Casimir bounds for Fe₈Mn₂ as an open chain of 10

Sites 1, 2, 3, 4, 7, 8, 9, 10 are Fe³⁺ (s = 5/2); sites 5, 6 are Mn²⁺ (s = 5/2). H = Σ J Sᵢ·Sⱼ over 9 bonds (model values, cm⁻¹):
J = 10 on 1–2, 2–3, 3–4, 4–5, 6–7, 7–8, 8–9, 9–10
J = 1 on 5–6
Bound E₀, the lowest of its 6.0×10⁷ energies, by splitting H into solvable pieces.

Bounds are rounded outwards (lower ones down, upper ones up). Gaps, the slack and its shares come from the printed numbers.

If H is a sum of pieces, E₀ is at least the sum of their lowest eigenvalues. S(A) sums the spins on the sites A, so S(A)² = Σ s(s+1) + 2Σ Sᵢ·Sⱼ. Two such spins of sizes a and b, coupled to c (written a ⊗ b → c), have S(A)·S(B) = [c(c+1) − a(a+1) − b(b+1)]/2. Images are under (1 10)(2 9)(3 8)(4 7)(5 6).

Minimizing each bond, E₀ ≥ −8×10×(5/2)×(5/2 + 1) − (5/2)×(5/2 + 1) = −708.75. That would need S₂·S(1,3) = −2×8.75 = −17.5, below its minimum −15.

A star is a site with some of its neighbours. A linear program shares the couplings among stars:
  10 S₂·S(1,3) ≥ −10×(5/2)×(5 + 1) = −150; likewise S₉·S(8,10)
  10 S₄·S(3,5) ≥ −10×(5/2)×(5 + 1) = −150; likewise S₇·S(6,8)
  S₅·S₆ ≥ −(5/2)×(5/2 + 1) = −8.75
So E₀ ≥ −2×150 − 2×150 − 8.75 = −608.75.

Any state's mean energy bounds E₀ from above. A collinear state with 2, 4, 6, 8, 10 down satisfies every bond and gives −8×62.5 − 6.25 = −506.25. In a coupled state Sᵢ acts as gᵢS(A) (projection theorem), with g = 1 at first. Joining A to B adds the energy K times the product S(A)·S(B), where K = Σ J gᵢgⱼ over the bonds between them:
  Align S(1,3) to 5: g = 1/2.
  Align S(8,10) to 5: g = 1/2.
  S(8,10) with S₉, 5 ⊗ 5/2 → 5/2: product (8.75 − 30 − 8.75)/2 = −15, K = 2×10×(1/2) = 10, energy −150; g scales by (30 − 15)/8.75 = 12/7 and −5/7.
  S(1,3) with S₂, 5 ⊗ 5/2 → 5/2: product (8.75 − 30 − 8.75)/2 = −15, K = 2×10×(1/2) = 10, energy −150; g scales by (30 − 15)/8.75 = 12/7 and −5/7.
  S₆ with S(8,9,10), 5/2 ⊗ 5/2 → 5: product (30 − 8.75 − 8.75)/2 = 6.25, K = 0, energy 0; g scales by 1/2 and 1/2.
  S(1,2,3) with S₅, 5/2 ⊗ 5/2 → 5: product (30 − 8.75 − 8.75)/2 = 6.25, K = 0, energy 0; g scales by 1/2 and 1/2.
  S(1,2,3,5) with S₄, 5 ⊗ 5/2 → 5/2: product (8.75 − 30 − 8.75)/2 = −15, K = 10×(3/7) + 10×(1/2) = 65/7, energy −975/7; g scales by (30 − 15)/8.75 = 12/7 and −5/7.
  S(1…5) with S₇, 5/2 ⊗ 5/2 → 5: product (30 − 8.75 − 8.75)/2 = 6.25, K = 0, energy 0; g scales by 1/2 and 1/2.
  S(1…5,7) with S(6,8,9,10), 5 ⊗ 5 → 0: product (0 − 30 − 30)/2 = −30, K = 1×(3/7)×(1/2) + 10×(1/2)×(1/2) + 10×(3/7)×(1/2) = 34/7, energy −1020/7.
So E₀ ≤ −2×150 − 975/7 − 1020/7 = −585, with S = 0.

method | certified E₀ | relative gap to −595.62
9 bonds | ≥ −708.75 | 19%
+ 8 stars | ≥ −608.75 | 2.2%
+ mixtures of S(A)², S(B)², S(A)·S(B) (0.9 s) | ≥ −608.75 | 2.2%
SDP, ⟨O†O⟩ ≥ 0 for O linear in the spins (25 moments, <0.1 s) | ≥ −708.76 | 19%
SDP, O quadratic (560 moments, 0.3 s) | ≥ −596.52 | 0.15%
collinear | ≤ −506.25 | 15%
coupled | ≤ −585.00 | 1.8%
matrix-product state (47 multiplets kept, S = 0, 1 s) | ≤ −595.62 | 0

Uncertified ⟨Sᵢ·Sⱼ⟩, averaged over images, in the matrix-product state (coupled state in brackets): −7.70 (−7.50) on 1–2, −7.05 (−7.50) on 2–3, −7.11 (−6.43) on 3–4, −7.61 (−7.50) on 4–5, −6.06 (−6.43) on 5–6. The last split's slack, −595.62 + 608.75 = 13.13, divides among its pieces by how far their means in that state (from unrounded correlations) exceed their minima:
piece | mean | minimum | share with images
10 S₄·S(3,5) | −147.22 | −150 | 42%
10 S₂·S(1,3) | −147.56 | −150 | 37%
S₅·S₆ | −6.06 | −8.75 | 20%
Rounding makes the shares total 99%.